Onsager's lower bound for Sg⁹⁺

The seaborgium ion Sg⁹⁺ has 97 electrons and a fixed nucleus, with H = Σᵢ(−½∇ᵢ² − 106/rᵢ) + W (continuum, nonrelativistic, atomic units), where W sums 1/rᵢⱼ over 4656 pairs. Bound its lowest energy E by replacing W with a one-electron potential.

Bounds are rounded outwards (lower ones down, upper ones up). Gaps and percentages come from the printed numbers.

The Hartree–Fock determinant [Xe] 4f¹⁴ 5d¹⁰ 5f¹⁴ 6s² 6p³ ⁴S° gives E ≤ −35904. Its repulsion, 12935, is a spherical Hartree energy of 13476 less X = 541 for exchange and self-interaction. Dropping W leaves hydrogenic shells with 2, 8, 18, 32 and 37 electrons, so E ≥ −106²(2/2 + 8/8 + 18/18 + 32/32 + 37/50) ≥ −53259.

Smear each electron into a unit cloud ∝ exp(−|x − xᵢ|²/s²). By Newton's theorem two clouds repel by at most 1/rᵢⱼ, and the 97 clouds minus any screening charge σ have positive Coulomb energy, a square that we drop. If σ is a sum of Gaussians with charges q and radii a,

W ≥ Σᵢu(rᵢ) − D,  u(r) = Σq erf(r/√(a² + s²))/r − 1/(√(2π)s),  D = ΣΣqq′/√(π(a² + a′²)).

The electrons are now independent, so E is at least the sum of the 97 lowest levels of −½∇² − 106/r + u, less D. One Gaussian, with q = 74.3, a = 0.19 and s = 0.05, makes u = 74.3 erf(r/√0.0386)/r − 1/(0.05√(2π)) and D = 74.3²/(0.19√(2π)) ≤ 11591.36. Sturm counts bound the levels from below, per electron: 1s² −5200.24, 2s² −999.03, 2p⁶ −995.32, 3s² −265.34, 3p⁶ −258.61, 3d¹⁰ −244.29, 4s² −85.74, 4p⁶ −80.12, 4d¹⁰ −68.01, 4f¹⁴ −47.36, 5s² −46.85, 5p⁶ −44.50, 5d¹⁰ −39.82, 5f¹⁴ −32.73, 6s² −31.61, 6p³ −30.44, so E ≥ −26262.70 − 11591.36 ≥ −37855.

Mean radii run from 0.014 to 1.3, so let each electron take, at each r, the allowed s that makes u largest. Each row refits the parameters (the first four rows start from the later ones), and its gap is measured from −35904.

Gaussians in σ | total charge | allowed widths | E ≥ | gap | gap/X | seconds
1 | 74.3 | 0.05 | −37855 | 1951 | 3.61 | 0.8
6 | 96.95 | 0.039 | −37060 | 1156 | 2.14 | 1
5 | 96.9 | 0.023, 0.084 | −36648 | 744 | 1.38 | 1
6 | 97 | 0.018, 0.046, 0.14 | −36539 | 635 | 1.17 | 1
1 | 73.1 | all | −37510 | 1606 | 2.97 | 0.6
2 | 88.8 | all | −36587 | 683 | 1.26 | 0.7
3 | 95 | all | −36451 | 547 | 1.01 | 2
4 | 96 | all | −36433 | 529 | 0.978 | 2
5 | 96.2 | all | −36431 | 527 | 0.974 | 3
6 | 96.9 | all | −36430 | 526 | 0.972 | 3

Of the first row's gap, more Gaussians alone remove 41%, free widths alone 18%, and both 73%.

With the single width 0.039, (q, a) = (0.75, 0.037), (4.2, 0.047), (13.4, 0.082), (33.7, 0.2), (34.3, 0.55), (10.6, 1) gives D ≤ 12807.34 and, per electron, the lower bounds 1s² −5104.01, 2s² −935.42, 2p⁶ −923.13, 3s² −252.75, 3p⁶ −242.18, 3d¹⁰ −218.29, 4s² −77.63, 4p⁶ −71.96, 4d¹⁰ −60.13, 4f¹⁴ −42.47, 5s² −28.21, 5p⁶ −25.75, 5d¹⁰ −21.03, 6s² −15.88, 5f¹⁴ −15.14, 6p³ −15.10, so E ≥ −24252.26 − 12807.34 ≥ −37060.

The last row's (q, a) = (1.5, 0.013), (4.9, 0.035), (13, 0.084), (31.8, 0.2), (36, 0.53), (9.7, 1) gives D ≤ 13386.70 (the unrounded sum of self-energies near 69.0, 274, 803, 2017, 976, 37.5 and cross terms near 222, 259, 269, 115, 16.4, 790, 866, 375, 53.6, 2150, 984, 142, 2280, 341, 348). At a few radii, with one term for each Gaussian and the smeared electron's self-energy last, adding the terms as rounded:

r | best s | u(r) | screened charge 106 − ru
0.01 | 0.010 | 92 + 148 + 173 + 179 + 77 + 11 − 40 = 640 | 99.6
0.03 | 0.016 | 48 + 119 + 165 + 178 + 77 + 11 − 25 = 573 | 88.8
0.1 | 0.034 | 15.0 + 48.8 + 114.6 + 163.5 + 75.6 + 10.9 − 11.7 = 416.7 | 64.3
0.3 | 0.082 | 5.0 + 16.3 + 43.3 + 100.7 + 68.5 + 10.6 − 4.9 = 239.5 | 34.2
1 | 0.29 | 1.50 + 4.90 + 13.00 + 31.80 + 35.31 + 8.01 − 1.38 = 93.14 | 12.9
3 | 1.2 | 0.50 + 1.63 + 4.33 + 10.59 + 11.99 + 3.21 − 0.33 = 31.92 | 10.2

Its lowest levels, beside those of the bare nucleus:

subshell | electrons | −106²/2n² | level ≥ | running sum
1s | 2 | −5618 | −4993.77 | −9987.54
2s | 2 | −1405 | −901.68 | −11790.90
2p | 6 | −1405 | −878.83 | −17063.88
3s | 2 | −624 | −243.82 | −17551.52
3p | 6 | −624 | −231.82 | −18942.44
3d | 10 | −624 | −208.84 | −21030.84
4s | 2 | −351 | −70.92 | −21172.68
4p | 6 | −351 | −64.99 | −21562.62
4d | 10 | −351 | −53.67 | −22099.32
4f | 14 | −351 | −37.64 | −22626.28
5s | 2 | −225 | −20.51 | −22667.30
5p | 6 | −225 | −17.95 | −22775.00
5d | 10 | −225 | −13.26 | −22907.60
5f | 14 | −225 | −7.33 | −23010.22
6s | 2 | −156 | −7.11 | −23024.44
6p | 3 | −156 | −6.22 | −23043.10

So E ≥ −23043.10 − 13386.70 ≥ −36430, and the gap of 526 is 1.5% of the upper bound's size and 4.1% of the repulsion. Deleting each Gaussian in turn, without refitting, costs 68, 357, 1224, 3042, 1237 and 41.

Evaluating each step in the determinant splits the gap (uncertified):

source | first row | last row
smearing | 750 | 228
square: clouds about their mean | 439 | 293
square: that mean minus σ | 657 | 2
the rest: orbital relaxation, mesh and rounding | 105 | 3

The hole energy, u minus the potential of σ, stands in for exchange. Per electron:

orbital | ⟨r⟩ | s there | exchange | hole energy | ratio
1s | 0.014 | 0.011 | −37.5 | −57.4 | 1.5
2s | 0.059 | 0.024 | −15.9 | −27.5 | 1.7
2p | 0.050 | 0.021 | −15.8 | −30.5 | 1.9
3s | 0.15 | 0.046 | −8.39 | −15.1 | 1.8
3p | 0.14 | 0.043 | −8.26 | −16.0 | 1.9
3d | 0.12 | 0.039 | −8.14 | −16.9 | 2.1
4s | 0.30 | 0.082 | −4.60 | −8.40 | 1.8
4p | 0.30 | 0.082 | −4.45 | −8.57 | 1.9
4d | 0.29 | 0.079 | −4.20 | −8.69 | 2.1
4f | 0.27 | 0.074 | −3.84 | −8.79 | 2.3
5s | 0.60 | 0.16 | −2.35 | −4.38 | 1.9
5p | 0.62 | 0.17 | −2.20 | −4.29 | 2.0
5d | 0.67 | 0.18 | −1.90 | −4.01 | 2.1
5f | 0.79 | 0.22 | −1.37 | −3.34 | 2.4
6s | 1.3 | 0.42 | −0.728 | −1.80 | 2.5
6p | 1.3 | 0.42 | −0.703 | −1.67 | 2.4

Summed over the determinant's electrons, hole energies overshoot exchange by 40, 111, 147, 147, 65 and 5.0 in shells n = 1, 2, 3, 4, 5 and 6. The gap is 90 times the 6p orbital's binding energy, 5.82, far too coarse for ionization energies.